7 repelling beads joined by 8 springs

Classical beads a to g move in a plane. Each of the springs ab, bc, bd, cd, ce, cf, ef, fg has the energy r²/2, and each of the 21 pairs of beads adds −ln r, r being their distance. Springs can cross. Enclose the lowest energy E₀.

Bounds are rounded outwards (lower ones down, upper ones up), the best c down, and energies in other dimensions up. Gaps come from the printed bounds.

For any w > 0, −ln r ≥ m(w) − wr²/2 with m = (1 + ln w)/2, and equality at w = 1/r². Giving each pair a weight w leaves Σ m(w) plus a quadratic form in the positions, with the matrix Ω = L − L(w), where L is the springs' graph Laplacian and L(w) that of the weights. So Ω ⪰ 0 proves E₀ ≥ Σ m(w).

Equal weights. The degrees are 1, 3, 4, 2, 2, 3, 1, and det(λ − L) = λ(λ³ − 6λ² + 9λ − 3)(λ³ − 10λ² + 29λ − 21). Its lowest nonzero root, 0.4679, must cover the eigenvalue 7w of L(w), so w = 0.06684 (rounded down) and E₀ ≥ −17.91.

Paths. There are 8, 8, 4, 1 pairs at graph distances D = 1, 2, 3, 4. Try w = c/D². By Cauchy–Schwarz a pair's r² is at most D times the sum of r² along a shortest path, so it loads each spring there by c/D, shared equally among such paths. The loads, divided by c, are
bc cf: 1 + 3/2 + 3/3 + 1/4 = 3.75
ab fg: 1 + 2/2 + 2/3 + 1/4 = 2.9167
cd ce: 1 + 2/2 + 1/3 = 2.3333
bd ef: 1 + 1/2 = 1.5
Loads up to 1 keep Ω ⪰ 0, so c ≈ 0.2667. The unrounded c gives m ≈ −0.1609, −0.8540, −1.2595, −1.5472 and E₀ ≥ −14.71. Testing Ω directly allows c = 0.3274, for −12.55.

Free weights. E is convex in the Gram matrix of the beads, so its minimum in 6 dimensions is easy to find, and its unrounded distances give the best w, here rounded down.
pairs | D | r | w | m
ab fg | 1 | 1.701 | 0.345 | −0.0321
bc cf | 1 | 2.158 | 0.214 | −0.2709
bd ef | 1 | 1.059 | 0.891 | 0.4423
cd ce | 1 | 1.352 | 0.546 | 0.1974
ac cg | 2 | 3.855 | 0.0672 | −0.8500
ad eg | 2 | 2.698 | 0.137 | −0.4939
be df | 2 | 3.442 | 0.0844 | −0.7361
bf | 2 | 4.316 | 0.0536 | −0.9631
de | 2 | 2.704 | 0.136 | −0.4976
ae dg | 3 | 5.109 | 0.0383 | −1.1312
af bg | 3 | 6.012 | 0.0276 | −1.2950
ag | 4 | 7.710 | 0.0168 | −1.5432
Ω has the diagonal 0.368, 1.384, 2.346, 0.167, 0.167, 1.384, 0.368, and exact elimination finds only the positive pivots 0.368, 0.219, 0.304, 0.02, 0.01, 0.009. So E₀ ≥ −11.343. Weights of 14 digits (<0.01 s) give −11.324000, and with the best of 150 descents in 2D,
−11.324000 ≤ E₀ ≤ −11.323999.

Relative to the spring energy, which the virial theorem fixes at 10.5, the gap is 63% with equal weights, 32% with paths, 12% with the best c and under 0.0001% with free weights. The relaxed optimum spans 2 dimensions (numerically), with Σx² = 42.1, 0.613 along its principal axes. In 1D the best found is −11.288.